Magnetization steps of spins 1 on a ring of 9 with second-neighbour bonds

All 9 sites have spin s = 1. H = Σ J Sᵢ·Sⱼ over 18 bonds:
J = 2 on 1–3, 1–8, 2–4, 2–9, 3–5, 4–6, 5–7, 6–8, 7–9
J = 1 on 1–2, 1–9, 2–3, 3–4, 4–5, 5–6, 6–7, 7–8, 8–9
Bound the lowest energy E(S) of each total spin. With M the total Sᶻ, which M are provably the ground state's in H − hM?

Bounds on E(S) are rounded outwards (lower ones down, upper ones up), and the largest ε is rounded up. Gaps, steps and percentages come from the printed numbers.

The polarized state has E(9) = 9×1 + 9×2 = 27. A magnon Σ uᵢS⁻ᵢ lowers this by ε if εuᵢ = Σⱼ J sⱼ(uᵢ − uⱼ). Here Σⱼ J sⱼ is 6 on every site, which leads to ε(ε − 9)²(ε³ − 18ε² + 99ε − 171)² = 0. The largest ε is the top root of ε³ − 18ε² + 99ε − 171, just under 9.4115 (2-fold). With each spin split into 2s spins 1/2, magnons are bosons whose hard cores and SᶻSᶻ repulsion (J > 0) only raise the energy, so E(9 − k) ≥ 27 − 9.4115k, and ε is the saturation field.

For S = 3, split H − 4.5M into solvable pieces and their symmetry images, whose minima add up to a lower bound. S(A) sums the spins on the sites A, and a ⊗ b → c gives the sizes of two spins and of their sum. M′ is a piece's own M:
  1.5 S₁·S₃ − 1.5M′ is least at 1 ⊗ 1 → 0: 1.5×(−2) − 1.5×0 = −3; likewise S₁·S₈, S₂·S₄, S₂·S₉, S₃·S₅, S₄·S₆, S₅·S₇, S₆·S₈ and S₇·S₉
  0.25 S(1,2,3)² − 0.5M′ is least at spin 0: 0.25×0 − 0.5×0 = 0 [9 images]
Bonds in several pieces get their full J: 2×0.5 = 1 on 1–2; 1.5 + 0.5 = 2 on 1–3 (and bonds equivalent by symmetry). The pieces' fields total 2×1.5 + 3×0.5 = 4.5 on every site. Subtract the squares' s(s+1) terms, 13.5. The sum is −9×3 − 13.5 = −40.5, so at M = S, E(S) ≥ −40.5 + 4.5S.

A moment bound minimizes ⟨H⟩ requiring only ⟨O†O⟩ ≥ 0 for spin polynomials O of a given degree (at degree 3, scalars and vectors on connected sites), and that S² acts as S(S+1) in the moments used. From degree 2 it also uses two facts about a sector's lowest state: ⟨[H, Sᵢ·Sⱼ×Sₖ]⟩ = 0, and ⟨[O, [H, O]]⟩ ≥ 0 for O = Σ c Sᵢ·Sⱼ. At S = 3 the sizes are 4 (<0.1 s), 54 (<0.1 s) and 347 (0.4 s) moments. Certified bounds on E(S), with the pieces retuned for each S:
S | multiplets | magnons ≥ | pieces ≥ | degree 1 ≥ | degree 2 ≥ | degree 3 ≥ | trial ≤
8 | 8 | 17.588 | 16.500 | 6.942 | 16.813 | 17.538 | 17.589
7 | 36 | 8.177 | 6.000 | −1.424 | 7.697 | 8.460 | 8.751
6 | 111 | −1.235 | −4.500 | −8.744 | −0.339 | 0.284 | 0.800
5 | 258 | −10.646 | −13.500 | −15.018 | −7.266 | −6.679 | −5.855
4 | 468 | −20.058 | −21.000 | −20.247 | −13.070 | −12.532 | −11.628
3 | 672 | −29.469 | −27.000 | −24.429 | −17.746 | −17.239 | −16.541
2 | 750 | −38.881 | −30.750 | −27.567 | −21.200 | −20.737 | −20.072
1 | 603 | −48.292 | −32.250 | −29.658 | −23.380 | −23.078 | −22.570
0 | 232 | −57.704 | −33.750 | −30.704 | −24.407 | −24.216 | −24.195

Relative to the spectrum's width, about 27 + 24.195 = 51.195, the worst gaps to the trial energies are 65% for magnons (at S = 0), 21% for pieces (at S = 2), 21% for degree 1 (at S = 8), 2.8% for degree 2 (at S = 4) and 1.8% for degree 3 (at S = 4).

M = S is lowest wherever its trial energy − hS is below the lower bound − hS′ of every other spin S′. That proves these steps below saturation:
  M = 0 between h = 0 and −23.078 + 24.195 = 1.117
  M = 1 between h = −22.57 + 24.216 = 1.646 and −20.737 + 22.57 = 1.833
  M = 6 between h = 0.8 + 6.679 = 7.479 and 8.46 − 0.8 = 7.66
  M = 7 between h = 8.751 − 0.284 = 8.467 and 17.588 − 8.751 = 8.837
  M = 8 between h = 17.589 − 8.46 = 9.129 and 27 − 17.589 = 9.411
The widest of these, at M = 0, spans 12% of the saturation field. The table leaves M = 2, 3, 4 and 5 undecided.